Weighted clusters for the spin-1 Heisenberg model on the staggered dimer square lattice, J = (−1, 0.4, 0.5)

Spins 1 sit on the infinite staggered dimer square lattice. Its 2D cell has two sites (A1, A2), and A2(−1,1) is A2 shifted by (−1,1) cells. Each cell's four bonds form three symmetry classes:
class 1, J₁ = −1: A1–A2 (making dimers)
class 2, J₂ = 0.4: A1–A2(−1,1) (making dimers)
class 3, J₃ = 0.5: A1–A2(−1,0), A1–A2(0,1) (making chains)
H = Σ J Sᵢ·Sⱼ counts each bond once, with ħ = 1. Bound the ground-state energy per site, e.

Bounds are rounded outwards (lower ones down, upper ones up). Unless stated otherwise, gaps and percentages come from the printed numbers.

Let c₁, c₂, c₃ be the means of ⟨S·S⟩ over each class. Then e = −0.5 c₁ + 0.2 c₂ + 0.5 c₃. Adding angular momenta shows −c₁ ≥ −1 on a bond, 2c₃ ≥ −3 on a two-arm star (A1, A2(−1,0), A2(0,1)) and c₂ + 2c₃ ≥ −4 on a three-arm star (A1, A2(−1,0), A2(0,1), A2(−1,1)). Multiplying by 0.5, 0.05 and 0.2 and summing gives e ≥ −1.4500.

Any state bounds e from above. These repeat a unit along the given cell vectors, perhaps with commuting or disjoint gates on top, so that interval arithmetic can evaluate them on the infinite lattice.
optimized unit | repeated by | e ≤
six unentangled spins | (1,1) (1,−2) | −0.8888
six spins with 12 commuting gates exp(−iθSᶻSᶻ), one a bond, in local axes | (1,1) (1,−2) | −0.9547
one 10-site and one 8-site cluster | (3,0) (0,3) | −0.9374
two 10-site and one 4-site cluster joined by six 3-site and three 2-site gates | (3,0) (1,4) | −0.9649

For Anderson's cluster bound, spread one cell's total couplings, −1 for c₁, 0.4 for c₂ and 1 for c₃, over the matching terms in a cluster, to make an operator W. Averaged over its symmetry copies, ⟨W⟩ = 2e in the ground state, so e ≥ λ/2 for its lowest eigenvalue λ. The weights can be tuned, and other terms added with weights that cancel over equivalent places, since neither changes that average. These are five of 28 clusters tried with tuned weights, each the best trade-off of bound and simplicity in its size range, except IV, picked as a weaker contrast:
I, a square: A1, A2, A1(1,0), A2(0,1)
II, a class-2 bond with four of its six neighbours: A1, A2(−1,1), A1(−1,0), A1(0,1), A2(−1,0), A2(0,1)
III, a class-2 bond with its six neighbours: A1, A2(−1,1), A2, A1(−1,1), A1(−1,0), A1(0,1), A2(−1,0), A2(0,1)
IV, a class-1 bond with its six neighbours: A1, A2, A1(1,−1), A2(−1,1), A1(1,0), A1(0,−1), A2(−1,0), A2(0,1)
V, A1 with its four neighbours and five further sites: A1, A2(−1,1), A2, A1(−1,1), A2(−1,0), A2(0,1), A1(−1,0), A1(0,1), A1(1,0), A1(0,−1)

The table has certified lower bounds on e, with the number of free weights in brackets. The gap is from a row's best bound to the best trial state's energy, relative to that energy's magnitude, 0.9649.
cluster | sites | bonds by class | equal weights | tuned weights | added pair terms | added four-site terms | gap | seconds
I | 4 | 1+1+2 | −1.1901 | none free | none free | none free | 23% | <0.1
II | 6 | 2+1+4 | −1.0993 | none free | none free | none free | 14% | <0.1
III | 8 | 4+1+4 | −1.1127 | −1.0830 (1) | −1.0394 (4) | none free | 7.7% | 0.7
IV | 8 | 1+4+4 | −1.1431 | −1.1193 (1) | −1.0597 (4) | none free | 9.8% | 0.6
V | 10 | 4+3+6 | −1.1470 | −1.0540 (5) | −1.0327 (28) | not run | 7.0% | 25
On V, tuned weights close 51% of the gap from −1.1470 and added pair terms 12%.

Number the sites of V from 1 to 10. Each row's terms share its weight evenly.
for | terms | equal weight | mean in a ground state of that W | tuned weight
c₁ | 1–3 | −0.25 | 0.383 | −0.38
c₁ | 2–4 | −0.25 | 0.982 | −0.04
c₁ | 5–7, 6–8 | −0.5 | 0.871 | −0.58
c₂ | 1–2 | 2/15 | 0.544 | 0.27
c₂ | 5–10, 6–9 | 4/15 | −1.037 | 0.13
c₃ | 1–5, 1–6 | 1/3 | −1.234 | 0.51
c₃ | 2–7, 2–8 | 1/3 | −1.414 | 0.29
c₃ | 3–9, 3–10 | 1/3 | −1.291 | 0.2
Equal weights let c₂ be −1.037 on 5–10 but 0.544 on the equivalent 1–2. Tuning gives these two terms the weights 0.065 and 0.27, and both means become −0.685 in a mixture of the tuned W's lowest states. For total Sᶻ = 0, 1, 2, 3, 4, W's lowest levels are −2.1082, −2.1082, −2.1082, −2.0953, −2.0617, and no other sector goes below the least of them. With these rounded weights, interval Cholesky factorization proves W ≥ −2.1082, so e ≥ −1.0541. The table's −1.0540 comes from a separate certificate, with the weights tuned to seven decimals.

That optimum still tells apart operators that the lattice makes equivalent. Added terms equalize the sets (a) and (b) in turn, each the best of up to four tried, using eight of the 23 further free weights.
set | added terms | mean just before its turn | weight
(a) | S·S on 1–7, 1–8 | −0.256 | 0.228
(a) | S·S on 1–9, 1–10 | −0.292 | −0.06
(a) | S·S on 2–5, 2–6 | −0.265 | 0.212
(a) | S·S on 3–5, 3–6 | −0.372 | −0.212
(a) | S·S on 4–7, 4–8 | −1.066 | −0.168
(b) | (S·S)² on 1–7, 1–8 | 1.418 | 0.035
(b) | (S·S)² on 1–9, 1–10 | 1.401 | 0.005
(b) | (S·S)² on 2–5, 2–6 | 1.415 | 0.032
(b) | (S·S)² on 3–5, 3–6 | 1.363 | −0.044
(b) | (S·S)² on 4–7, 4–8 | 1.363 | −0.028
The eight earlier weights are now −0.677, −0.359, 0.036, 0.381, 0.019, 0.482, 0.392, 0.126. With this rounding, W ≥ −2.0664, so e ≥ −1.0332, a gain of 0.0209. With unrounded weights, the two steps bring 95% and 5% of the gain. The table's −1.0327 comes from a separate certificate, with all 28 free weights tuned to seven decimals.

The best lower bound is the table's entry for V with added pair terms, whose certificate isn't printed. So −1.0327 ≤ e ≤ −0.9649, which is 0.0761 to 0.1439 below the unentangled state's −0.8888. Diagonalizing 12 sites with periods (2,2) (1,−2) gives an uncertified −1.0218.
uncertified mean | optimum of cluster V | best trial state | difference × coefficient in e
c₁ | 0.8372 | 0.8662 | −0.0145
c₂ | −0.5962 | −0.1819 | 0.0829
c₃ | −0.9896 | −0.9909 | −0.0007
The last column adds up to 0.0677, which differs from cluster V's gap of 0.0678 owing to rounding.

Retuning cluster III, without added terms, at other values of J₃ gives these bounds, beside its uncertified means:
J₃ | e ≥ | c₁ | c₂ | c₃
−0.1 | −0.8266 | 0.96 | −1.65 | 0.17
0.1 | −0.8262 | 0.96 | −1.65 | −0.17
0.3 | −0.9101 | 0.90 | −1.24 | −0.71
0.7 | −1.3116 | 0.77 | 0.52 | −1.48
0.9 | −1.6077 | 0.74 | 0.49 | −1.48
1.3 | −2.2026 | 0.71 | 0.45 | −1.49
Used as a trial state at another J₃, the original ground state has energy e + (c₃)(J₃ − 0.5), which can't be below that row's bound. Since e ≤ −0.9649, J₃ = 1.3 gives c₃ ≥ (−2.2026 + 0.9649)/0.8 ≥ −1.548 and J₃ = 0.1 gives c₃ ≤ (−0.8262 + 0.9649)/(−0.4) ≤ −0.346.